Consistent marginals for the spin-(2, ½) XXZ sawtooth chain with single-ion anisotropy

Each cell n ∈ ℤ has spins aₙ and bₙ of lengths 2 and ½ (ħ = 1), and

H = Σₙ [aˣₙbˣₙ + aʸₙbʸₙ + bˣₙaˣₙ₊₁ + bʸₙaʸₙ₊₁ + 0.5 (aᶻₙbᶻₙ + bᶻₙaᶻₙ₊₁) + 1.5 (aˣₙaˣₙ₊₁ + aʸₙaʸₙ₊₁) + 0.75 aᶻₙaᶻₙ₊₁ − 0.25 (aᶻₙ)²].

Bound the ground-state energy per cell, e, by requiring a cluster's density matrix to look translation invariant.

Gaps and percentages come from the printed, rounded numbers, unless stated otherwise.

On the consecutive sites a₁, b₁, a₂, b₂, a₃ (written a₁…a₃), sharing each term equally among its copies gives

K = (1/2) (aˣ₁bˣ₁ + aʸ₁bʸ₁ + aˣ₂bˣ₂ + aʸ₂bʸ₂ + bˣ₁aˣ₂ + bʸ₁aʸ₂ + bˣ₂aˣ₃ + bʸ₂aʸ₃) + (1/4) (aᶻ₁bᶻ₁ + aᶻ₂bᶻ₂ + bᶻ₁aᶻ₂ + bᶻ₂aᶻ₃) + (3/4) (aˣ₁aˣ₂ + aʸ₁aʸ₂ + aˣ₂aˣ₃ + aʸ₂aʸ₃) + (3/8) (aᶻ₁aᶻ₂ + aᶻ₂aᶻ₃) − (1/12) [(aᶻ₁)² + (aᶻ₂)² + (aᶻ₃)²],

whose translates add up to H. The lowest sectors of K begin at −7.5084 for total Sᶻ = 0 (74 states), −7.388 for ±1 (70) and −7.085 for ±2 (58). So e ≥ −7.509 (bounds are verified and rounded outwards). Averaged over translations, the true state has the same reduced density matrix (marginal) on a₁b₁a₂ and a₂b₂a₃, and minimizing ⟨K⟩ under that condition raises the bound to −7.291. To see what matters, each row below requires one more operator to have the same mean on all its copies in the cluster. Each was picked for its gain and simplicity, from up to 13 tried at that step.

operator | copies' means in the previous optimal density matrix | e ≥ | part of the full gain so far | lost if only this row is dropped (from unrounded values)
aˣₙbˣₙ + aʸₙbʸₙ | −1.14, 0.81 | −7.373 | 62% | 1%
(aᶻₙ)² | 0.97, 1.24, 0.96 | −7.340 | 78% | 27%
bᶻₙaᶻₙ₊₁ | 0.02, −0.26 | −7.303 | 94% | 4%
{bₙ·aₙ, aₙ·aₙ₊₁} (anticommutator) | 1.98, 0.93 | −7.295 | 98% | 4%

The multipliers of these conditions add terms that cancel between translates. Rounded, they give the certificate

K′ = 0.557 (aˣ₁bˣ₁ + aʸ₁bʸ₁) + 0.443 (aˣ₂bˣ₂ + aʸ₂bʸ₂) + 0.5 (bˣ₁aˣ₂ + bʸ₁aʸ₂) + 0.5 (bˣ₂aˣ₃ + bʸ₂aʸ₃) + 0.25 aᶻ₁bᶻ₁ + 0.25 aᶻ₂bᶻ₂ + 0.359 bᶻ₁aᶻ₂ + 0.141 bᶻ₂aᶻ₃ + 0.75 (aˣ₁aˣ₂ + aʸ₁aʸ₂) + 0.75 (aˣ₂aˣ₃ + aʸ₂aʸ₃) + 0.375 aᶻ₁aᶻ₂ + 0.375 aᶻ₂aᶻ₃ − 0.251 (aᶻ₁)² + 0.252 (aᶻ₂)² − 0.251 (aᶻ₃)² + 0.012 {b₁·a₁, a₁·a₂} − 0.012 {b₂·a₂, a₂·a₃}.

The lowest sectors of K′ begin at −7.298 for total Sᶻ = 0, −7.293 for ±1 and −7.245 for ±2. So e ≥ −7.298. The last row's −7.295 uses the multipliers before rounding, and the full −7.291 uses all the conditions, in separate certificates.

Matrix-product states of bond dimension χ give e ≤ −6.877 (χ = 2), −6.972 (χ = 4), −6.997 (χ = 8), −7.001 (χ = 16) and −7.003 (χ = 32). The best product state found has −6.341, so the correlation energy is about 0.662. The table's three lower bounds impose no condition, equal means for the terms of H, and equal marginals. The gap from the third to −7.003 is given relative to the correlation energy.

best cluster tried of each length | states | no condition | terms of H | marginals | gap | time
a₁b₁a₂ | 50 | −8.156 | −8.156 | −8.156 | 174% | 0.4 s
a₁…b₂ | 100 | −8.979 | −8.156 | −8.156 | 174% | 0.1 s
a₁…a₃ | 500 | −7.509 | −7.299 | −7.291 | 44% | 0.5 s
a₁…b₃ | 1000 | −7.999 | −7.299 | −7.283 | 42% | 2 s

Hence −7.283 ≤ e ≤ −7.003. The lower bound comes from the marginals on a₁…b₃, by a separate certificate that is not printed. On a₁…b₃, operators outside H close 5% of the gap left at −7.299.

uncertified mean | optimum on 5 spins | on 6 | trial state
aˣₙbˣₙ + aʸₙbʸₙ | −0.076 | −0.095 | −0.088
bˣₙaˣₙ₊₁ + bʸₙaʸₙ₊₁ | −0.076 | −0.053 | −0.087
aᶻₙbᶻₙ | −0.052 | −0.051 | −0.062
bᶻₙaᶻₙ₊₁ | −0.052 | −0.050 | −0.062
aˣₙaˣₙ₊₁ + aʸₙaʸₙ₊₁ | −4.277 | −4.272 | −4.048
aᶻₙaᶻₙ₊₁ | −0.534 | −0.540 | −0.535
(aᶻₙ)² | 1.078 | 1.082 | 1.173
{bₙ·aₙ, aₙ·aₙ₊₁} | 0.921 | 1.058 | 0.919

The optimum has entropy 1.97 bits on a₁…a₃ but 3.14 on a₁b₁a₂, a drop that no translation-invariant state can have. On a₁…b₃ the drop is 1.5 bits.

With coefficient g on O = (aᶻₙ)², equal marginals within a₁…a₃ and freshly optimized trial states with χ ≤ 16 give:

g | e ≥ | e ≤ | product state | gap | ⟨O⟩ at the optimum | in the trial state
−0.125 | −7.159 | −6.859 | −6.210 | 46% | 1.033 | 1.115
−0.25 | −7.291 | −7.001 | −6.341 | 44% | 1.078 | 1.170
−0.375 | −7.429 | −7.151 | −6.477 | 41% | 1.126 | 1.234
−0.5 | −7.573 | −7.310 | −6.617 | 38% | 1.190 | 1.309
−0.75 | −7.926 | −7.666 | −6.914 | 35% | 1.695 | 1.559